Bounds on Li₂H₂⁶⁺ (square, R = 1.25 bohr) carried over from other molecules

Two electrons move in the continuum around fixed nuclei: Li(1), H(1), Li(2) and H(2) go round a square of side R, where R = 1.25. In atomic units Ĥ = h₁ + h₂ + 1/r₁₂, with h = −∇²/2 − 3/r_Li(1) − 1/r_H(1) − 3/r_Li(2) − 1/r_H(2). Energies omit the nuclear repulsion, 4·3/1.25 + 1/1.7678 + 9/1.7678 ≈ 15.257. The point group is D2h, with Li(1) at (0.88, 0, 0), H(1) at (0, 0.88, 0), Li(2) at (−0.88, 0, 0) and H(2) at (0, −0.88, 0). How well do certified results for other charges and sizes bound the energy E of its lowest singlet and triplet, with no new integral?

Bounds are rounded outwards (lower ones down, upper ones up), with L/κ and its weighted sum rounded down and the cost of missing charge up. Percentages come from the printed numbers.

Let another molecule have the certified lower bound L, and fit on some of these centres when enlarged κ times. Scaling gives κT − ΣZ/r + 1/r₁₂ ≥ L/κ with its charges Z, where T is the kinetic energy. Averaging over equivalent placings shares those charges out. From a library of solved molecules of comparable charge and size, a linear program picks some, with weights w that use no more repulsion than Ĥ has (Σw ≤ 1), and leave a share t = 1 − Σwκ ≥ 0 of T. If charges totalling z are missing once w is rounded down, they and tT are bounded like a hydrogenic atom, which costs z²/t for singlets and 5z²/(8t) for triplets. Then E is at least Σ wL/κ less that cost. Each row names a molecule, its charges and the centres that it is put on, and κ is the first two centres' distance here over that in the molecule (rounded up if irrational).

singlets of diatomics | L | κ | Z at Li(1) | Z at H(1) | L/κ | w
Li₂⁴⁺ (3, 3) on Li(1), Li(2) | −11.539 | 1.767767/2 ≈ 0.88389 | 3 | 0 | −13.055 | 0.323
C₂¹⁰⁺ (6, 6) on Li(1), Li(2) | −44.857 | 1.767767/1.25 ≈ 1.41422 | 6 | 0 | −31.719 | 0.338
C₂¹⁰⁺ (6, 6) on H(1), H(2) | −44.857 | 1.767767/1.25 ≈ 1.41422 | 0 | 6 | −31.719 | 0.166
weighted sum |  | 0.99826335 | 2.997 | 0.996 | −20.2032 | 0.827

With z = 2·0.003 + 2·0.004 and t = 0.00173665, E ≥ −20.2032 − 0.1129 = −20.3161.

singlets of up to three centres | L | κ | Z at Li(1) | Z at H(1) | L/κ | w
Li₂He⁶⁺ (3, 2, 3) on Li(1), H(1), Li(2) | −14.205 | 1.25/1.5 = 5/6 | 3 | 1 | −17.046 | 0.6
Li₂He⁶⁺ (3, 2, 3) on Li(1), H(1), Li(2) | −17.577 | 1.25/1 = 1.25 | 3 | 1 | −14.062 | 0.4
weighted sum |  | 1 | 3 | 1 | −15.8524 | 1

No charge is missing, so E ≥ −15.8524.

singlets of up to four centres | L | κ | Z at Li(1) | Z at H(1) | L/κ | w
Li₂He⁶⁺ (3, 2, 3) on Li(1), H(1), Li(2) | −14.205 | 1.25/1.5 = 5/6 | 3 | 1 | −17.046 | 0.311
B₂⁸⁺ (5, 5) on Li(1), Li(2) | −34.558 | 1.767767/1 ≈ 1.76777 | 5 | 0 | −19.549 | 0.229
He₂H₂⁴⁺ (2, 1, 2, 1) on Li(1), H(1), Li(2), H(2) | −8.437 | 1.25/1.5 = 5/6 | 2 | 1 | −10.125 | 0.229
He₄⁶⁺ (2, 2, 2, 2) on Li(1), H(1), Li(2), H(2) | −9.692 | 1.25/2 = 0.625 | 2 | 2 | −15.508 | 0.229
weighted sum |  | 0.99794433 | 2.994 | 0.998 | −15.6480 | 0.998

With z = 2·0.006 + 2·0.002 and t = 0.00205567, E ≥ −15.6480 − 0.1246 = −15.7726. From above, the library's best singlet trial function for this shape, that of He₂H₂⁴⁺ (2, 1, 2, 1) on Li(1), H(1), Li(2), H(2), with κ = 5/6, has T ≤ 3.258, 1/r₁₂ ≤ 0.688 and Σ1/r ≥ 2.317 at Li(1)/Li(2) and 1.556 at H(1)/H(2), so E ≤ 3.258/(5/6)² + (0.688 − 6·2.317 − 2·1.556)/(5/6) ≤ −14.899.

triplets of diatomics | L | κ | Z at Li(1) | Z at H(1) | L/κ | w
Li₂⁴⁺ (3, 3) on H(1), H(2) | −11.508 | 1.767767/2 ≈ 0.88389 | 0 | 3 | −13.020 | 0.323
C₂¹⁰⁺ (6, 6) on Li(1), Li(2) | −44.837 | 1.767767/1.25 ≈ 1.41422 | 6 | 0 | −31.705 | 0.5
C₂¹⁰⁺ (6, 6) on H(1), H(2) | −44.837 | 1.767767/1.25 ≈ 1.41422 | 0 | 6 | −31.705 | 0.004
weighted sum |  | 0.99826335 | 3 | 0.993 | −20.1848 | 0.827

With z = 2·0.007 and t = 0.00173665, E ≥ −20.1848 − 0.0706 = −20.2554.

triplets of up to three centres | L | κ | Z at Li(1) | Z at H(1) | L/κ | w
He₃⁴⁺ (2, 2, 2) on Li(1), H(1), Li(2) | −7.376 | 1.25/2 = 0.625 | 2 | 1 | −11.802 | 0.32
Li₂He⁶⁺ (3, 2, 3) on Li(1), H(1), Li(2) | −14.146 | 1.25/1.5 = 5/6 | 3 | 1 | −16.976 | 0.36
Be₂H⁷⁺ (4, 1, 4) on Li(1), H(1), Li(2) | −24.716 | 1.25/0.8 = 1.5625 | 4 | 0.5 | −15.819 | 0.16
Be₂Li⁹⁺ (4, 3, 4) on Li(1), H(1), Li(2) | −30.386 | 1.25/0.8 = 1.5625 | 4 | 1.5 | −19.448 | 0.16
weighted sum |  | 1 | 3 | 1 | −15.5308 | 1

No charge is missing, so E ≥ −15.5308.

triplets of up to four centres | L | κ | Z at Li(1) | Z at H(1) | L/κ | w
Li₂⁴⁺ (3, 3) on Li(1), Li(2) | −11.508 | 1.767767/2 ≈ 0.88389 | 3 | 0 | −13.020 | 0.188
B₂⁸⁺ (5, 5) on Li(1), Li(2) | −34.001 | 1.767767/1 ≈ 1.76777 | 5 | 0 | −19.234 | 0.27
He₂H₂⁴⁺ (2, 1, 2, 1) on Li(1), H(1), Li(2), H(2) | −8.147 | 1.25/1.5 = 5/6 | 2 | 1 | −9.777 | 0.081
He₄⁶⁺ (2, 2, 2, 2) on Li(1), H(1), Li(2), H(2) | −9.382 | 1.25/2 = 0.625 | 2 | 2 | −15.012 | 0.459
weighted sum |  | 0.99784422 | 2.994 | 0.999 | −15.3234 | 0.998

With z = 2·0.006 + 2·0.001 and t = 0.00215578, E ≥ −15.3234 − 0.0569 = −15.3803. From above, the library's best triplet trial function for this shape, that of He₂H₂⁴⁺ (2, 1, 2, 1) on Li(1), H(1), Li(2), H(2), with κ = 5/6, has T ≤ 4.240, 1/r₁₂ ≤ 0.523 and Σ1/r ≥ 2.510 at Li(1)/Li(2) and 1.432 at H(1)/H(2), so E ≤ 4.240/(5/6)² + (0.523 − 6·2.510 − 2·1.432)/(5/6) ≤ −14.775.

Solving this system directly shows the losses. In brackets is each bound's distance from the direct upper bound, relative to the ionization energy (the ion's ground energy, from a separate trial function, less this level's upper bound: −8.106 + 15.294 = 7.188 for ¹Ag, −8.106 + 15.118 = 7.012 for ³B₃u):

spin | direct enclosure | direct, without electron repulsion | carried lower bounds | carried upper bound
singlet | [−15.294927, −15.294900] | −16.220 (13%) | −20.3161 (70%), −15.8524 (7.8%), −15.7726 (6.6%) | −14.899 (5.5%)
triplet | [−15.1189247, −15.1189056] | −15.748 (9.0%) | −20.2554 (73%), −15.5308 (5.9%), −15.3803 (3.7%) | −14.775 (4.9%)